Bounds on ground-state correlations in the Emery model on the Cu₂O₃ ladder

Spin-½ holes move on an infinite one-dimensional lattice with sites A, B, C, D and E in each cell. A and B are copper, and the rest oxygen. Each cell's bonds, with the far end's cell offset in brackets, are of two types:
  α (Cu–O): A–C, B–D, C–A(1), D–B(1)
  β (Cu–O): A–E, B–E
Coordination numbers are 3 for A and B, and 2 for C, D and E.

  H = −Σ_bonds t T_ij + Σ_sites [U d_i + ε n_i],

with T_ij = Σ_σ (c†_iσ c_jσ + h.c.), n_i = n_i↑ + n_i↓ and d_i = n_i↑ n_i↓. Here t = 1; U = 8, ε = 0 on A and B; U = 3, ε = 1 on C, D and E. There are n = 2/5 holes per site, or 2 per cell, and e is the ground-state energy per site. What can be proved about ⟨d(A0)⟩ and ⟨n(C0)⟩ and about other local means, in any ground state averaged over the translations and point symmetries of H? Sites are named by position, so B1 is site B of cell 1.

Bounds and proved ranges are rounded outwards (lower ends down, upper ends up). Percentages and ratios come from the printed numbers.

Averaging also over spin rotations changes none of the means bounded here. The state's expectation values (moments) have the given density, and obey four more kinds of constraint. Minimizing and maximizing a mean over all symmetric moments that do so is a semidefinite program, whose dual certifies the range.

Positivity: ⟨O†O⟩ ≥ 0 for every O on one bond, and for all linear combinations of the following. Operators are taken from windows: those of radius 0 to 3, counted in bonds, around the sites A0 C0 hold 2, 5, 9 and 15 sites. The largest supplies c_i; b_i. That of radius 1 supplies S_i; {n_i, n_i²}; c_i c_i; c†_i c_j; c_i c_j; ñ_i c_j; S_i c_j; c†_i c_j c_j; S_i S_j. Here a pair i, j is a bond; ñ_i = n_i − 1; b_iσ = (2n_i,−σ − 1)c_iσ; S is the spin. Adjoints and all spin components are included. Positivity is also imposed for all O on the sites A0 B0 E0, A0 C0 E0, A0 C0 A1 and C0 A1 C1. These involve 725 moments and give e ≥ −0.5863.

Energy: a ground state lies below every trial state. Uncorrelated sites, filled at random so as to minimize just the on-site terms, have energy 0. A Hartree–Fock state in a doubled cell (local spins up to 0.32, hardly any net spin) gives e ≤ −0.5201. Matrix-product states of bond dimension 16, 40 and 100 give e ≤ −0.5394, −0.5455 and −0.5469. So the moments' energy is held below −0.5469.

Stationarity: ⟨[H, O]⟩ = 0 for every number-conserving O. A search among O of low degree gave 50 independent equations with no new moments, raising the bound to −0.5855. Of six simple examples, the three most violated without stationarity follow. We write P_ij = c†_i↑ c†_i↓ c_j↓ c_j↑ + h.c., X_ij = Σ_σ (c†_iσ c_jσ + h.c.) n_i,−σ, Y_ij = Σ_σ (c†_iσ c_jσ + h.c.)(n_i,−σ − n_j,−σ)², S_ij = ½ c†_i σ c_j + h.c. (σ being the Pauli matrices) and R_kij = c†_k↑ c†_k↓ (c_i↓ c_j↑ + c_j↓ c_i↑) + h.c.
O = Σ_σ n_i,−σ c†_iσ c_jσ − h.c., with i = A1, j = C1, gives after merging equivalent terms
  4⟨d(A1)⟩ − ⟨n(A1) n(C1)⟩ + 4⟨S(A1)·S(C1)⟩ + 2⟨P(A1,C1)⟩ + 5.5⟨X(A1,C1)⟩ − 1.5⟨X(C1,A1)⟩ + 1.5⟨Y(A1,C1)⟩ + ⟨X(A1,A2)⟩ − 0.5⟨n(A1) T(C1,E1)⟩ + 2⟨S(A1)·S(C1,E1)⟩ + ⟨R(A1,C1,E1)⟩ − 0.5⟨n(A1) T(C0,C1)⟩ + 2⟨S(A1)·S(C0,C1)⟩ + ⟨R(A1,C0,C1)⟩ = 0.
From the best trial state's unrounded means these terms are about 0.03, −0.09, −0.17, 0.02, 0.26, −0.10, 0.17, 0.06, −0.02, −0.09, 0.03, −0.02, −0.11 and 0.03, which cancel to two decimals. Without stationarity, the moments found at the lowest and highest ⟨d(A0)⟩ make it −0.47 and 0.67.
O = Σ_σ c†_iσ c_jσ − h.c., with i = C1, j = A1, gives after merging equivalent terms
  −2⟨n(A1)⟩ + 2⟨n(C1)⟩ + ⟨T(A1,C1)⟩ − 8⟨X(A1,C1)⟩ + 3⟨X(C1,A1)⟩ + ⟨T(C1,E1)⟩ − ⟨T(A1,A2)⟩ + ⟨T(C0,C1)⟩ = 0.
From the best trial state's unrounded means these terms are about −1.2283, 0.5255, 0.6250, −0.3737, 0.1952, 0.2797, −0.3306 and 0.3078, with sum 0.0006. Without stationarity, the moments found at the lowest and highest ⟨d(A0)⟩ make it 0.50 and −0.67.
O = Σ_σ n_i,−σ c†_iσ c_jσ − h.c., with i = A0, j = E0, gives after merging equivalent terms
  4⟨d(A0)⟩ + ⟨X(A0,B0)⟩ − ⟨n(A0) n(E0)⟩ + 4⟨S(A0)·S(E0)⟩ + 2⟨P(A0,E0)⟩ + 5.5⟨X(A0,E0)⟩ − 1.5⟨X(E0,A0)⟩ + 1.5⟨Y(A0,E0)⟩ − ⟨n(A0) T(C0,E0)⟩ + 4⟨S(A0)·S(C0,E0)⟩ + 2⟨R(A0,C0,E0)⟩ = 0.
From the best trial state's unrounded means these terms are about 0.025, 0.049, −0.086, −0.133, 0.017, 0.222, −0.081, 0.139, −0.034, −0.175 and 0.057, which cancel to three decimals. Without stationarity, the moments found at the lowest and highest ⟨d(A0)⟩ make it −0.46 and 0.57.

Stability: the state is a ground state of H − μN for some chemical potential μ, so ⟨O†[H − μN, O]⟩ ≥ 0. This is imposed for linear combinations of one-site operators from the window of radius 1. Since μ is unknown, they have to conserve N. For Hermitian O it is the sum rule ⟨[O, [H, O]]⟩ ≥ 0:
  O = d(A0) gives 2⟨X(A0,C0)⟩ + ⟨X(A0,E0)⟩ ≥ 0;
  O = n(A0) gives 2⟨T(A0,C0)⟩ + ⟨T(A0,E0)⟩ ≥ 0.

The table has the proved ranges as constraints are added, and then as some are weakened again.
constraints | ⟨d(A0)⟩ | ⟨n(C0)⟩ | seconds
single bonds and energy | 0.0000 to 0.0744 | 0.041 to 0.669 | <0.1
positivity and energy | 0.0000 to 0.0314 | 0.131 to 0.440 | 2
+ stationarity | 0.0016 to 0.0174 | 0.195 to 0.348 | 2
+ stability | 0.0016 to 0.0174 | 0.195 to 0.348 | 3
all four, with the mean-field ceiling −0.5201 | 0.0001 to 0.0236 | 0.171 to 0.379 | 3
no energy ceiling | 0.0000 to 0.3101 | 0.007 to 0.878 | 2
no energy ceiling and no stability | 0.0000 to 0.4459 | 0.000 to 0.931 | 2
For ⟨d(A0)⟩, stationarity narrows the range by 50%. With no ceiling it is 20 times as wide, and there stability cuts 30% of the range. For ⟨n(C0)⟩, stationarity narrows the range by 50%. With no ceiling it is 5.7 times as wide, and there stability cuts 6.4% of the range.

With all constraints, the proved ranges are these, beside uncertified values.
mean | bonds apart | proved range | best trial state | mean field
⟨n(C0)⟩ | 0 | 0.195 to 0.348 | 0.263 | 0.231
⟨n(E0)⟩ | 0 | 0.147 to 0.401 | 0.246 | 0.230
⟨n(A0)⟩ | 0 | 0.525 to 0.659 | 0.614 | 0.654
⟨d(A0)⟩ | 0 | 0.0016 to 0.0174 | 0.0063 | 0.0064
⟨d(C0)⟩ | 0 | 0.000 to 0.024 | 0.009 | 0.013
⟨d(E0)⟩ | 0 | 0.000 to 0.037 | 0.007 | 0.013
⟨T(A0,E0)⟩ | 1 | 0.390 to 0.823 | 0.591 | 0.584
⟨T(A0,C0)⟩ | 1 | 0.506 to 0.743 | 0.625 | 0.587
⟨S(A0)·S(C0)⟩ | 1 | −0.086 to 0.017 | −0.043 | −0.024
⟨S(A0)·S(E0)⟩ | 1 | −0.110 to 0.026 | −0.033 | −0.024
⟨S(C0)·S(C1)⟩ | 2 | −0.103 to 0.035 | −0.013 | −0.005
⟨n(A0) n(C0)⟩ | 1 | 0.052 to 0.146 | 0.091 | 0.077
⟨n(A0) n(E0)⟩ | 1 | 0.024 to 0.180 | 0.086 | 0.076
⟨n(C0) n(E0)⟩ | 2 | 0.003 to 0.153 | 0.053 | 0.040
⟨n(C0) n(C1)⟩ | 2 | 0.000 to 0.171 | 0.057 | 0.040
⟨P(A0,C0)⟩ | 1 | −0.006 to 0.028 | 0.010 | 0.012

The sign of the spin correlation is left open for ⟨S(A0)·S(C0)⟩, ⟨S(A0)·S(E0)⟩ and ⟨S(C0)·S(C1)⟩. The ranges prove, for instance, ⟨n(A0)⟩ > ⟨n(C0)⟩ and ⟨n(A0)⟩ > ⟨n(E0)⟩. They exclude none of the mean-field values. The energy itself is known to 7.1% of the 0.5469 gained over the uncorrelated sites: −0.5855 ≤ e ≤ −0.5469.